Weighted clusters for the spin-1 XXZ model on the square-kagome lattice with the diagonals of its squares, J = (1, 0.5, 0.2), Δ = 3

Spins 1 sit on the infinite square-kagome lattice with the diagonals of its squares. Its 2D cell has six sites (A1 to A4, B1, B2), and B2(−1,0) is B2 shifted by (−1,0) cells. Each cell's 14 bonds form three symmetry classes:
class 1, J₁ = 1: A1–B1, A1–B2(−1,0), A2–B1(0,−1), A2–B2, A3–B1(0,−1), A3–B2(−1,0), A4–B1, A4–B2 (making a connected net)
class 2, J₂ = 0.5: A1–A3, A1–A4, A2–A3, A2–A4 (making squares)
class 3, J₃ = 0.2: A1–A2, A3–A4 (diagonals, making dimers)
H = Σ J (SˣᵢSˣⱼ + SʸᵢSʸⱼ + Δ SᶻᵢSᶻⱼ) counts each bond once, with Δ = 3 and ħ = 1. Bound the ground-state energy per site, e.

Bounds are rounded outwards (lower ones down, upper ones up), and the levels in the term-by-term sum down. Gaps and percentages come from the printed numbers.

Let t₁, t₂, t₃ be the means of ⟨SˣSˣ + SʸSʸ⟩ over each class and z₁, z₂, z₃ those of ⟨SᶻSᶻ⟩ over each class. Then e = (4/3)t₁ + (1/3)t₂ + (1/15)t₃ + 4z₁ + z₂ + 0.2 z₃. One bond splits by its total Sᶻ, with levels −1.5 ± √4.25, −3, −1, 1, 3 in class 1; −0.75 ± √1.0625, −1.5, −0.5, 0.5, 1.5 in class 2; −0.3 ± √0.17, −0.6, −0.2, 0.2, 0.6 in class 3. Term by term, e ≥ −(4/3) × 3.5616 − (2/3) × 1.7808 − (1/3) × 0.7124 > −6.1735.

Any state bounds e from above. These repeat a unit along the given cell vectors, perhaps with commuting or disjoint gates on top, so that interval arithmetic can evaluate them on the infinite lattice.
optimized unit | repeated by | e ≤
six unentangled spins | (1,0) (0,1) | −2.8 + 10⁻⁶
six spins with 14 commuting gates exp(−iθSᶻSᶻ), one a bond, in local axes | (1,0) (0,1) | −2.9098
one 9-site, one 8-site and one 7-site cluster | (2,0) (1,−2) | −2.8778
one 10-site and one 8-site cluster joined by five 3-site gates | (1,0) (0,3) | −2.9132

For Anderson's cluster bound, spread one cell's total couplings, 8 for t₁, 2 for t₂, 0.4 for t₃, 24 for z₁, 6 for z₂ and 1.2 for z₃, over the matching terms in a cluster, to make an operator W. Averaged over its symmetry copies, ⟨W⟩ = 6e in the ground state, so e ≥ λ/6 for its lowest eigenvalue λ. The weights can be tuned, and other terms added with weights that cancel over equivalent places, since neither changes that average. These are five of 29 clusters tried with tuned weights, each the best trade-off of bound and simplicity in its size range, except III, picked as a weaker contrast:
I, a class-1 bond with three of its six neighbours: A1, B1, A4, A3, A2(0,1)
II, B1 with its four neighbours and one further site: B1, A1, A4, A2(0,1), A3(0,1), A1(0,1)
III, a tetrahedron with two of its four neighbours: A1, A2, A3, A4, B2, B2(−1,0)
IV, a class-1 bond with five of its six neighbours: A1, B1, A4, A3, B2(−1,0), A3(0,1), A2(0,1)
V, A1 with four of its five neighbours and four further sites: A1, A3, A4, B1, B2(−1,0), A3(0,1), A4(−1,0), A2(−1,0), A2(0,1)

The table has certified lower bounds on e, with the number of free weights in brackets. The gap is from a row's best bound to the best trial state's energy, relative to that energy's magnitude, 2.9132.
cluster | sites | bonds by class | equal weights | tuned weights | added one- and two-site terms | added three-site terms | gap | seconds
I | 5 | 3+2+1 | −4.3703 | −2.9754 (6) | −2.9735 (12) | −2.9729 (20) | 2.0% | 0.6
II | 6 | 4+3+1 | −3.9948 | −2.9235 (10) | −2.9235 (25) | −2.9234 (75) | 0.35% | 1
III | 6 | 4+4+2 | −4.4164 | −3.0841 (2) | −3.0822 (3) | −3.0817 (5) | 5.8% | 1
IV | 7 | 6+3+1 | −3.0234 | −2.9165 (14) | −2.9158 (35) | −2.9158 (115) | 0.089% | 16
V | 9 | 8+4+1 | −2.9604 | −2.9154 (8) | −2.9148 (21) | not run | 0.055% | 11
On V, tuned weights close 95% of the gap from −2.9604 and added one- and two-site terms 1.3%. The 5 sites of I beat the 6 of III by 0.1088.

Number the sites of II from 1 to 6. Each row's terms share its weight evenly.
for | terms | equal weight | mean in a ground state of that W | tuned weight
t₁ | 1–2 | 2 | −0.179 | 1.93
t₁ | 1–3 | 2 | −0.179 | 1.94
t₁ | 1–4 | 2 | −0.171 | 1.92
t₁ | 1–5 | 2 | −0.165 | 2.21
t₂ | 2–3 | 2/3 | 0.016 | 1.46
t₂ | 4–5 | 2/3 | 0.024 | 1.5
t₂ | 5–6 | 2/3 | −0.185 | −0.96
t₃ | 4–6 | 0.4 | −0.105 | 0.4
z₁ | 1–2 | 6 | −0.970 | 5.95
z₁ | 1–3 | 6 | −0.970 | 5.95
z₁ | 1–4 | 6 | −0.968 | 7.02
z₁ | 1–5 | 6 | −0.962 | 5.08
z₂ | 2–3 | 2 | 0.984 | 4.43
z₂ | 4–5 | 2 | 0.975 | 3.43
z₂ | 5–6 | 2 | −0.982 | −1.86
z₃ | 4–6 | 1.2 | −0.982 | 1.2
Equal weights let z₂ be −0.982 on 5–6 but 0.984 on the equivalent 2–3. Tuning gives these two terms the weights −1.9 and 4.4, and both means become 0.977 in a mixture of the tuned W's lowest states. For total Sᶻ = 0, 1, 2, 3, 4, W's lowest levels are −17.4863, −17.4304, −17.5418, −17.5365, −17.5408, and no other sector goes below the least of them. With these rounded weights, interval Cholesky factorization proves W ≥ −17.5418, so e ≥ −2.9237. The table's −2.9235 comes from a separate certificate, with the weights tuned to seven decimals.

The best lower bound is the table's entry for V with added one- and two-site terms, whose certificate isn't printed. So −2.9148 ≤ e ≤ −2.9132.

Retuning cluster IV, without added terms, at other values of Δ gives these bounds, beside some of its uncertified means:
Δ | e ≥ | z₁ | z₂ | z₃
0 | −1.1420 | −0.13 | −0.01 | −0.15
1 | −1.4261 | −0.33 | 0.01 | −0.49
2 | −2.0463 | −0.87 | 0.85 | 0.77
4 | −3.8204 | −0.98 | 0.98 | 0.98
5 | −4.7363 | −0.99 | 0.99 | 0.99
7 | −6.5831 | −0.99 | 0.99 | 0.99
Used as a trial state at another Δ, the original ground state has energy e + ((4/3)z₁ + (1/3)z₂ + (1/15)z₃)(Δ − 3), which can't be below that row's bound. Since e ≤ −2.9132, Δ = 4 gives (4/3)z₁ + (1/3)z₂ + (1/15)z₃ ≥ (−3.8204 + 2.9132)/1 ≥ −0.908 and Δ = 2 gives (4/3)z₁ + (1/3)z₂ + (1/15)z₃ ≤ (−2.0463 + 2.9132)/(−1) ≤ −0.866.